Lowest level of a polyomino of 14 squares with attractive walls

A B C ·
D E F ·
G H I J
K L M N

In the union of these 14 unit squares, a particle has the energy ∫|∇ψ|² + ∮αψ², so that ∂ψ/∂n + αψ = 0 on the boundary. Here α = −1.5 on every wall. Bound the lowest eigenvalue λ, in the continuum. Also bound s = ∫ψ² over the walls with α = −1.5, for the normalized ground state.

Bounds are rounded outwards (lower ones down, upper ones up). Gaps and the bounds on s come from the printed numbers.

A constant ψ gives λ ≤ (−1.5×16)/14 = −12/7. Along a straight run of squares, the energy per unit probability is at least the lowest level of an interval with the same length and end coefficients.

direction | runs | length | α at the ends | level ≥
along x | ABC, DEF | 3 | −1.5, −1.5 | −2.344
along x | GHIJ, KLMN | 4 | −1.5, −1.5 | −2.272
along y | ADGK, BEHL, CFIM | 4 | −1.5, −1.5 | −2.272
along y | JN | 2 | −1.5, −1.5 | −2.631

No square's two runs are cheaper than J's, so slicing gives λ ≥ −4.903.

From above, try a piecewise bilinear ψ with these corner values:

 1  0  0  2  ·
 0  0  0  1  ·
 0  0  0  2 15
 0  0  0  1  6
 1  0  1  4 18

Summed over A to N, ∫|∇ψ|² = (4 + 0 + 16 + 0 + 0 + 16 + 0 + 0 + 16 + 700 + 4 + 4 + 52 + 960)/6 = 886/3 and ∫ψ² = (4 + 0 + 28 + 0 + 0 + 28 + 0 + 0 + 28 + 1630 + 4 + 4 + 106 + 2352)/36 = 1046/9. The integral of ψ² is 1534/3 where α = −1.5. So λ ≤ −4245/1046 ≤ −4.058.

Hersch's method gives each shared edge its own number p, and adds p∫ψ² over that edge to the energy on one side and −p∫ψ² on the other, which changes nothing in total. Each square then separates into intervals with these Robin coefficients at their ends (α at walls), and λ is at least the lowest square's level. The table gives each interval's two coefficients and its ground state, with rounded constants and coordinates measured within the square, and adds up the exact levels, each rounded down.

square | x ends: ground state | y ends: ground state | level ≥
A | (−1.5, 0.33): cosh(1.58(1−x) + 0.21) | (1.12, −1.5): cosh(1.52y + 0.94) | −2.513 − 2.317 = −4.830
B | (−0.33, −1.3): cosh(1.51x − 0.22) | (0.28, −1.5): cosh(1.59y + 0.18) | −2.289 − 2.529 = −4.818
C | (1.3, −1.5): cosh(1.51x + 1.3) | (0.23, −1.5): cosh(1.60y + 0.15) | −2.284 − 2.545 = −4.829
D | (−1.5, 0.07): cosh(1.61(1−x) + 0.043) | (−0.71, −1.12): cosh(1.49y − 0.52) | −2.603 − 2.227 = −4.830
E | (−0.07, −1.95): cosh(2.02x − 0.035) | (−0.4, −0.28): cosh(0.851(1−y) − 0.34) | −4.098 − 0.725 = −4.823
F | (1.95, −1.5): sinh(1.48x + 0.99) | (−1.46, −0.23): cosh(1.62(1−y) − 0.14) | −2.187 − 2.626 = −4.813
G | (−1.5, 0.09): cosh(1.61(1−x) + 0.056) | (−1.44, 0.71): cosh(1.49(1−y) + 0.52) | −2.596 − 2.228 = −4.824
H | (−0.09, −1.72): cosh(1.82x − 0.049) | (−1.12, 0.4): cosh(1.22(1−y) + 0.34) | −3.321 − 1.496 = −4.817
I | (1.72, −2.41): cosh(2.42x + 0.89) | (0.07, 1.46): cos(1.03y − 0.068) | −5.840 + 1.053 = −4.787
J | (2.41, −1.5): sinh(1.46x + 0.70) | (−0.15, −1.5): cosh(1.64y − 0.092) | −2.135 − 2.695 = −4.830
K | (−1.5, 0.16): cosh(1.60(1−x) + 0.10) | (−1.5, 1.44): cosh(1.50(1−y) + 1.9) | −2.570 − 2.260 = −4.830
L | (−0.16, −1.43): cosh(1.59x − 0.10) | (−1.5, 1.12): cosh(1.52(1−y) + 0.94) | −2.513 − 2.317 = −4.830
M | (1.43, −1.47): cosh(1.47x + 2.1) | (−1.5, −0.07): cosh(1.63(1−y) − 0.043) | −2.168 − 2.660 = −4.828
N | (1.47, −1.5): cosh(1.50x + 2.3) | (−1.5, 0.15): cosh(1.60(1−y) + 0.094) | −2.255 − 2.573 = −4.828

Hence λ ≥ −4.830, set by A, D, J, K and L. Subdividing tightens this. Each row below uses the optimal p on its grid for the lower bound, and Rayleigh–Ritz with piecewise biquadratic functions for the upper one. Graded parts grow as 1:3:5:… from both ends.

parts per side | numbers p | functions | lower | upper | gap/(−upper) | time
1 | 20 | 73 | −4.828 | −4.781 | 0.98% | 7 ms
2 equal | 96 | 257 | −4.819 | −4.806 | 0.27% | 10 ms
4 graded | 416 | 961 | −4.8131 | −4.8101 | 0.062% | 40 ms
8 graded | 1728 | 3713 | −4.81148 | −4.81077 | 0.015% | 0.2 s
16 graded | 7040 | 14593 | −4.81103 | −4.81084 | 0.0039% | 0.9 s

If α = −1.5 is changed to β, the old ground state shows that the new level is at most −4.81084 + (β + 1.5)s.

β | lower | upper | hence
−2.25 | −10.302 | −10.301 | s ≤ 7.33
−1.65 | −5.7323 | −5.7319 | s ≤ 6.15
−1.35 | −3.9752 | −3.9748 | s ≥ 5.57
−0.75 | −1.4628 | −1.4625 | s ≥ 4.46

The best biquadratic trial state has s = 5.85, with 52.2% along the right of JN, 28.3% along the bottom of KLMN, 18.5% along the top of J, 0.5% along the right of CF and 0.5% along the other two.